Ground-state bootstrap of three coupled Kerr oscillators

Bosonic modes a, b and c have, with no cut-off on the number of quanta,
  H = a†²a² − 2a†a + b†²b² − 2b†b + c†²c² − 2c†c − 0.25(a†b†a + a†ab) − 0.25(b†c†b + b†bc).
Bound its lowest eigenvalue E₀ on both sides.

Bounds, including derived ones, are rounded outwards (lower ones down, upper ones up). Widths, growth factors and percentages come from the printed numbers.

H conserves a†a. Means are taken in a ground state, averaged over all phase rotations that fix H and complex conjugation, so they are real. The equations of motion are
  [a, H] = 2a†a² − 0.25b†a − 0.25ab − 2a
  [b, H] = 2b†b² − 0.25a†a − 0.25c†b − 0.25bc − 2b
  [c, H] = 2c†c² − 0.25b†b − 2c
Stationarity, ⟨[O, H]⟩ = 0, gives
  O = b: 2⟨b†b²⟩ − 0.25⟨a†a⟩ − 0.25⟨bc⟩ − 0.25⟨c†b⟩ − 2⟨b⟩ = 0
  O = c: 2⟨c†c²⟩ − 0.25⟨b†b⟩ − 2⟨c⟩ = 0
  O = b²: 4⟨b†b³⟩ − 0.5⟨a†ab⟩ − 0.5⟨b²c⟩ − 0.5⟨c†b²⟩ − 2⟨b²⟩ = 0
  O = c²: 4⟨c†c³⟩ − 0.5⟨b†bc⟩ − 2⟨c²⟩ = 0
  O = a†ab: 2⟨a†b†ab²⟩ − 0.25⟨a†²a²⟩ − 0.25⟨a†abc⟩ − 0.25⟨a†c†ab⟩ − 2⟨a†ab⟩ − 0.25⟨a†a⟩ = 0
No operator lowers the ground energy, so ⟨O†[H, O]⟩ ≥ 0:
  O = a: −2⟨a†²a²⟩ + 0.5⟨a†ab⟩ + 2⟨a†a⟩ ≥ 0
  O = a†: 2⟨a†²a²⟩ − 0.5⟨a†ab⟩ + 2⟨a†a⟩ − 0.5⟨b⟩ − 2 ≥ 0
  O = b: −2⟨b†²b²⟩ + 0.25⟨a†ab⟩ + 0.5⟨b†bc⟩ + 2⟨b†b⟩ ≥ 0
  O = b†: 2⟨b†²b²⟩ − 0.25⟨a†ab⟩ − 0.5⟨b†bc⟩ + 2⟨b†b⟩ − 0.5⟨c⟩ − 2 ≥ 0
  O = a†b: 2⟨a†²b†a²b⟩ − 2⟨a†b†²ab²⟩ + 0.25⟨a†²a²b⟩ − 0.5⟨a†b†ab²⟩ + 0.5⟨a†b†abc⟩ + 4⟨a†b†ab⟩ − 2⟨b†²b²⟩ + 0.5⟨a†ab⟩ − 0.5⟨b†b²⟩ + 0.5⟨b†bc⟩ ≥ 0

With squares only, the optimum has ⟨(a†a − 1)(a†a − 2)⟩ = −0.17, which no whole number of quanta allows. Imposing the sign of such products, near the mean numbers that diagonalization gives for the Kerr modes and their total, closes 33% of its distance from the best upper bound found below.

By themselves, squares O†O with O above degree 2 add nothing, since their leading terms can't cancel. They count in the rows that impose both ⟨O†O⟩ ≥ 0 and ⟨O†[H, O]⟩ ≥ 0, which do not use the products. The table has the least and greatest ⟨H⟩ that the constraints allow, for all O up to a degree, from exactly checked semidefinite duals. The width between them is relative to 3.42, the best upper bound's gain over the best coherent state, whose energy is about −4.247.

constraints | free moments | lower | upper | width | seconds
squares only | 47 | −7.808 | none | — | 0.1
squares and such products | 47 | −7.762 | none | — | 0.2
both, degree 2 | 79 | −7.808 | −1.83 | 1.7 | 0.3
both, degree 3 | 225 | −7.731 | −7.05 | 0.20 | 7

A trial state with 18 oscillator states a mode gives E₀ ≤ −7.670. With constraints left out at degree 3, each bound's distance from the opposite end of the best interval, [−7.731, −7.670], grows by the factor in brackets:

restriction | lower | upper
O above degree 2 only annihilates | −7.80 (×2.1) | −1.90 (×8.6)
O above degree 2 has at most one creation operator | −7.768 (×1.6) | −2.02 (×8.4)
no O above degree 2 mixes modes | −7.749 (×1.3) | −6.72 (×1.5)
⟨O†[H, O]⟩ ≥ 0 only to degree 2, stationarity kept | −7.761 (×1.5) | −2.03 (×8.4)
⟨O†O⟩ only to degree 2 | −7.80 (×2.1) | −6.61 (×1.6)

With ⟨H⟩ at most the trial state's energy, the constraints bound other means, beside uncertified values.

mean of | certified at degree 3 | an optimum with squares only
a†a | [1.50, 2.02] | 1.75
b†b | [1.79, 1.91] | 1.84
c†c | [1.577, 1.642] | 1.62
a†²a² | [0.7, 2.1] | 1.33
a†b†ab | [2.7, 3.8] | 3.22

The best coherent state, rounded to a = −1.1, b = 1.2 and c = 1.1, gives E₀ ≤ −4.236. On the Fock states |2, 1, 1⟩, |2, 1, 2⟩, |2, 2, 1⟩, |2, 2, 2⟩, |2, 3, 2⟩,
  H = [−6, −0.25√2, −0.5√2, 0, 0; −0.25√2, −6, 0, −0.5√2, 0; −0.5√2, 0, −6, −0.5√2, 0; 0, −0.5√2, −0.5√2, −6, −0.5√3; 0, 0, 0, −0.5√3, −4],
and the vector (0.65, 0.7, 0.87, 1, 0.26) gives E₀ ≤ −7.33. The ratio ⟨a†²a²⟩/⟨a†a⟩² is in [0.17, 0.94], so the number distribution is narrower than Poisson's.